A relativistic kinetic energy with a quadratic-plus-quartic potential in three dimensions

(a) A particle in three dimensions has H = √(p² + M²) + V with M = 0 and V = r⁴/2 + r²/2 (ħ = c = 1). Enclose its lowest energy E₀ with angular momentum ℓ = 1.
(b) As in (a), with M = 1.
(c) As in (a), with M = 2.

Bounds are rounded outwards (lower ones down, upper ones up), and Kato's constant is rounded down. Gaps and percentages come from the rounded numbers as printed.

(a) Writing ψ = rYf(r), with Y a spherical harmonic, makes f a radial function in 5 dimensions, on which |p| acts as it does there. As e^(−t|p|) preserves positivity, Barta's |p| ≥ (|p|φ)/φ holds for φ > 0. On the Poisson kernel b(b² + r²)^(−3), and on its integral over b, |p| acts as −∂/∂b.

Kato's inequality has the constant π/2 > 25/16 here, so |p| ≥ (25/16)/r. With U = V + (25/16)/r,
  r(U − 61/25) = r⁵/2 + r³/2 − 61r/25 + 25/16 = r(r − 4/5)²(r²/2 + 4r/5 + 73/50) + (228/125)(r − 37/40)² + 23/12500 ≥ 0
so E₀ ≥ 61/25 = 2.44.

φ = (1 + r²)^(−2) gives |p| ≥ 4/(1 + r²). With U = V + 4/(1 + r²),
  (r² + 1)(U − 147/50) = r⁶/2 + r⁴ − 61r²/25 + 53/50 = (r² − 4/5)²(r²/2 + 9/10) + (9/10)(r² − 11/15)² ≥ 0
so E₀ ≥ 147/50 = 2.94.

φ = (16/9 + r²)^(−3) gives |p| ≥ (20/3 − 3r²/4)/(16/9 + r²). With U = V + (20/3 − 3r²/4)/(16/9 + r²),
  (9r² + 16)(U − 49/16) = 9r⁶/2 + 25r⁴/2 − 421r²/16 + 11 = (r² − 3/4)²(9r²/2 + 77/4) + r²/32 + 11/64 ≥ 0
so E₀ ≥ 49/16 > 3.062.

Upper bound. The state f = e^(−a²r²/2) has ⟨H⟩ = 8a/(3√π) + 35/(8a⁴) + 5/(4a²). That is least near a = 1.76, and a = 5/3 gives E₀ ≤ 40/(9√π) + 567/1000 + 9/20 < 3.525.

So 3.062 ≤ E₀ ≤ 3.525, a gap of 13% of the height above M + min V (3.51). Numerically (uncertified) E₀ ≈ 3.5055. On the same scale the lower bounds 2.440, 2.940 and 3.062 miss it by 30%, 16% and 13%, and the upper by 0.56%.

(b) By Cauchy–Schwarz, √(p² + M²) ≥ k|p| + M√(1 − k²) for 0 ≤ k ≤ 1.

Kato's inequality has the constant π/2 > 25/16 here, so |p| ≥ (25/16)/r. With k = 12/13 and U = V + (12/13)((25/16)/r),
  r(U − 37/16) = r⁵/2 + r³/2 − 37r/16 + 75/52 = r(r − 5/6)²(r²/2 + 5r/6 + 37/24) + (215/108)(r − 17/20)² + r/864 + 449/112320 ≥ 0
so E₀ ≥ 37/16 + 5/13 = 561/208 > 2.69.

φ = (1 + r²)^(−2) gives |p| ≥ 4/(1 + r²). With k = 12/13 and U = V + (12/13)(4/(1 + r²)),
  (r² + 1)(U − 11/4) = r⁶/2 + r⁴ − 9r²/4 + 49/52 = (1/2)r²(r² − 2/3)² + (5/3)(r² − 3/4)² + r²/36 + 1/208 ≥ 0
so E₀ ≥ 11/4 + 5/13 = 163/52 > 3.13.

φ = (16/9 + r²)^(−3) gives |p| ≥ (20/3 − 3r²/4)/(16/9 + r²). With k = 12/13 and U = V + (12/13)((20/3 − 3r²/4)/(16/9 + r²)),
  (9r² + 16)(U − 43/15) = 9r⁶/2 + 25r⁴/2 − 1562r²/65 + 1856/195 = (r² − 7/10)²(9r²/2 + 94/5) + 219r²/2600 + 2983/9750 ≥ 0
so E₀ ≥ 43/15 + 5/13 = 634/195 > 3.25.

Upper bound. The state f = e^(−a²r²/2) has ⟨H⟩ ≤ √(5a²/2 + 1) + 35/(8a⁴) + 5/(4a²), by concavity of the root. That is least near a = 1.76, and a = 5/3 gives E₀ ≤ √286/6 + 567/1000 + 9/20 < 3.84.

So 3.25 ≤ E₀ ≤ 3.84, a gap of 22% of the height above M + min V (2.71). Numerically (uncertified) E₀ ≈ 3.705. On the same scale the lower bounds 2.69, 3.13 and 3.25 miss it by 37%, 21% and 17%, and the upper by 5.0%.

(c) Kato's inequality has the constant π/2 > 25/16 here, so |p| ≥ (25/16)/r. With k = 3/5 and U = V + (3/5)((25/16)/r),
  r(U − 13/8) = r⁵/2 + r³/2 − 13r/8 + 15/16 = (r − 3/4)²(r³/2 + 3r²/4 + 43r/32 + 51/32) + 5r/512 + 21/512 ≥ 0
so E₀ ≥ 13/8 + 8/5 = 129/40 > 3.22.

φ = (1 + r²)^(−2) gives |p| ≥ 4/(1 + r²). With k = 4/5 and U = V + (4/5)(4/(1 + r²)),
  (r² + 1)(U − 37/15) = r⁶/2 + r⁴ − 59r²/30 + 11/15 = (r² − 2/3)²(r²/2 + 33/20) + r⁴/60 + r²/90 ≥ 0
so E₀ ≥ 37/15 + 6/5 = 11/3 > 3.66.

φ = (1 + r²)^(−3) gives |p| ≥ (5 − r²)/(1 + r²). With k = 4/5 and U = V + (4/5)((5 − r²)/(1 + r²)),
  (r² + 1)(U − 103/40) = r⁶/2 + r⁴ − 23r²/8 + 57/40 = (1/2)r²(r² − 1)² + 2(r² − 27/32)² + 3/2560 ≥ 0
so E₀ ≥ 103/40 + 6/5 = 151/40 > 3.77.

Upper bound. The state f = e^(−a²r²/2) has ⟨H⟩ ≤ √(5a²/2 + 4) + 35/(8a⁴) + 5/(4a²), by concavity of the root. That is least near a = 1.82, and a = 7/4 gives E₀ ≤ √746/8 + 160/343 + 20/49 = 300/343 + √746/8 < 4.29.

So 3.77 ≤ E₀ ≤ 4.29, a gap of 24% of the height above M + min V (2.21). Numerically (uncertified) E₀ ≈ 4.205. On the same scale the lower bounds 3.22, 3.66 and 3.77 miss it by 45%, 25% and 20%, and the upper by 3.8%.